Enclosing the natural occupation numbers of 4-methylimidazole

4-Methylimidazole, C₄H₆N₂, has the SMILES Cc1c[nH]cn1, whose order numbers its heavy atoms. Its heavy atoms are held planar, with these (x, y, z) in Å and their images under x → −x: C1 (0, 0.23, 1.91), C2 (0, 0.13, 0.41), C3 (0, −0.99, −0.37), N4 (0, −0.54, −1.68), C5 (0, 0.83, −1.62), N6 (0, 1.26, −0.39), H on C1 (−0.88, 0.78, 2.27), H on C1 (0, −0.76, 2.37). The other hydrogens lie on the outer bisectors, with C–H = 1.09 Å and N–H = 1.01 Å. π means odd in x. Ĥ is the Coulomb Hamiltonian of 8 π electrons (36 more are frozen) in 7 orbitals: π₁² π₂² π₃² π₄² of Hartree–Fock (RHF) in cc-pVDZ, and the 3 virtual π combinations closest to the STO-3G space. Its rounded integrals define a finite-basis problem, not the continuum one. Energies are in mEh, with totals counted from E(RHF) = −263.877 Eh. The Fock levels are π₁ −597 (29% on N4), π₂ −542 (41% on C1), π₃ −385 (46% on N6), π₄ −308 (39% on C3), π₅ 282 (38% on C5), π₆ 343 (37% on C2) and π₇ 665 (47% each on C1 and H). Percentages are uncertified weights of orbitals on atoms (all H together) and, below, of vectors in excitations i → a of the RHF determinant (only the largest are listed).

ψ is the lowest of 490 ¹A′ states (in Cs), and n₁ ≥ … ≥ n₇ are the eigenvalues of its spin-summed one-electron density matrix. Given sharp floors L under its energy and β under the next level, bound them from the energies E and occupations of trial states φ: the normalized Møller–Plesset wavefunctions through a given order. Bounds are rounded outwards. Widths are taken from the printed bounds; other table entries, intermediate steps and diagnostics use unrounded values.

As an exception, sums of occupations come from their rounded bounds. The margin (±) from Weyl's inequality is rounded up.

The second ¹A′ level (28% π₄ → π₆), rounded down, is β = 269. A verified Cholesky factorization of Ĥ − β plus a rank-one term proves that only ψ lies below it (this step needs the whole matrix, and is not timed below). A converged Temple bound gives L ≈ −57.757. By Eckart, the angle between φ and ψ has sin²θ ≤ (E − L)/(β − L). Half of any orbital's occupation is a probability, sin²α, and no measurement separates two states by more than their angle, so α moves by at most θ. By min–max this holds for each n_k.

Order 2 lies 1.9349 above L, so θ ≤ arcsin √(1.9349/326.757) ≈ 0.07703. Its n₅ = 0.0430 has α = 0.1472, so ψ's lies between 2 sin²(0.1472 − θ) and 2 sin²(0.1472 + θ), in [0.009, 0.099]. Its n₄ = 1.9580 has α = 1.4253, so ψ's lies between 2 sin²(1.4253 − θ) and 2 sin²(1.4253 + θ), in [1.902, 1.991]. Weyl's inequality with the trace distance gives only n₅ = 0.0430 ± 0.154, which does not even prove it positive. The last column divides by the uncertified true n₅ = 0.0619.
φ | dimension | ms to find φ | E − L | θ ≤ | true θ (uncertified) | n₄ of φ | of ψ | n₅ of φ | of ψ | width/n₅
RHF | 1 | <0.1 | 57.8 | 0.434 | 0.25 | 2 | [1.646, 2] | 0 | [0, 0.354] | 5.7
order 1 | 91 | 0.6 | 9.47 | 0.172 | 0.11 | 1.9779 | [1.851, 2] | 0.0235 | [0, 0.153] | 2.5
order 2 | 420 | 0.9 | 1.93 | 0.0771 | 0.049 | 1.9580 | [1.902, 1.991] | 0.0430 | [0.009, 0.099] | 1.5
order 3 | 490 | 1 | 0.426 | 0.0362 | 0.023 | 1.9474 | [1.921, 1.969] | 0.0533 | [0.032, 0.079] | 0.76
order 4 | 490 | 1 | 0.0968 | 0.0173 | 0.011 | 1.9425 | [1.930, 1.954] | 0.0581 | [0.047, 0.071] | 0.39
order 6 | 490 | 2 | 0.00501 | 0.00392 | 0.0026 | 1.9394 | [1.9367, 1.9422] | 0.0612 | [0.0585, 0.0640] | 0.089
order 8 | 490 | 2 | 0.000233 | 0.000846 | 0.00055 | 1.9389 | [1.9383, 1.9395] | 0.0618 | [0.0611, 0.0624] | 0.021

With order 8's θ ≤ 0.000846:
occupation | φ's natural orbital | in φ | α | in ψ
n₁ | 72% π₂ | 1.98954 | 1.49842 | [1.98929, 1.98979]
n₂ | 51% π₁ | 1.98885 | 1.49607 | [1.98859, 1.98911]
n₃ | 66% π₃ | 1.95802 | 1.42541 | [1.95753, 1.95851]
n₄ | 89% π₄ | 1.93890 | 1.39510 | [1.9383, 1.9395]
n₅ | 100% π₅ | 0.06175 | 0.17663 | [0.0611, 0.0624]
n₆ | 98% π₆ | 0.05253 | 0.16279 | [0.0519, 0.0531]
n₇ | 98% π₇ | 0.01040 | 0.07219 | [0.01016, 0.01065]

The weak occupations, from n₅ on, add up to [0.1231, 0.1262], while 8 less the others gives [0.1230, 0.1263]. Between 0.02 and 1.98, a common rule for choosing active orbitals, lie n₃ to n₆, and provably no others. Lowering L by 0.1 would widen n₅ to [0.050, 0.075], by 1 to [0.029, 0.106] and by 10 to [0, 0.235].

Varying C1–C2 (moving its two sides rigidly), with new orbitals, order 8 gives:
C1–C2 | E − L | β − L | θ ≤ | n₄ of φ | of ψ | n₅ of φ | of ψ
1.30 Å | 0.000239 | 322 | 0.000862 | 1.9393 (π₄) | [1.9387, 1.9399] | 0.0616 (π₅) | [0.0610, 0.0623]
1.50 Å | 0.000233 | 327 | 0.000846 | 1.9389 (π₄) | [1.9383, 1.9395] | 0.0618 (π₅) | [0.0611, 0.0624]
1.70 Å | 0.000235 | 328 | 0.000846 | 1.9385 (π₄) | [1.9379, 1.9391] | 0.0620 (π₅) | [0.0614, 0.0626]
1.80 Å | 0.000236 | 328 | 0.000849 | 1.9383 (π₄) | [1.9377, 1.9390] | 0.0621 (π₅) | [0.0615, 0.0628]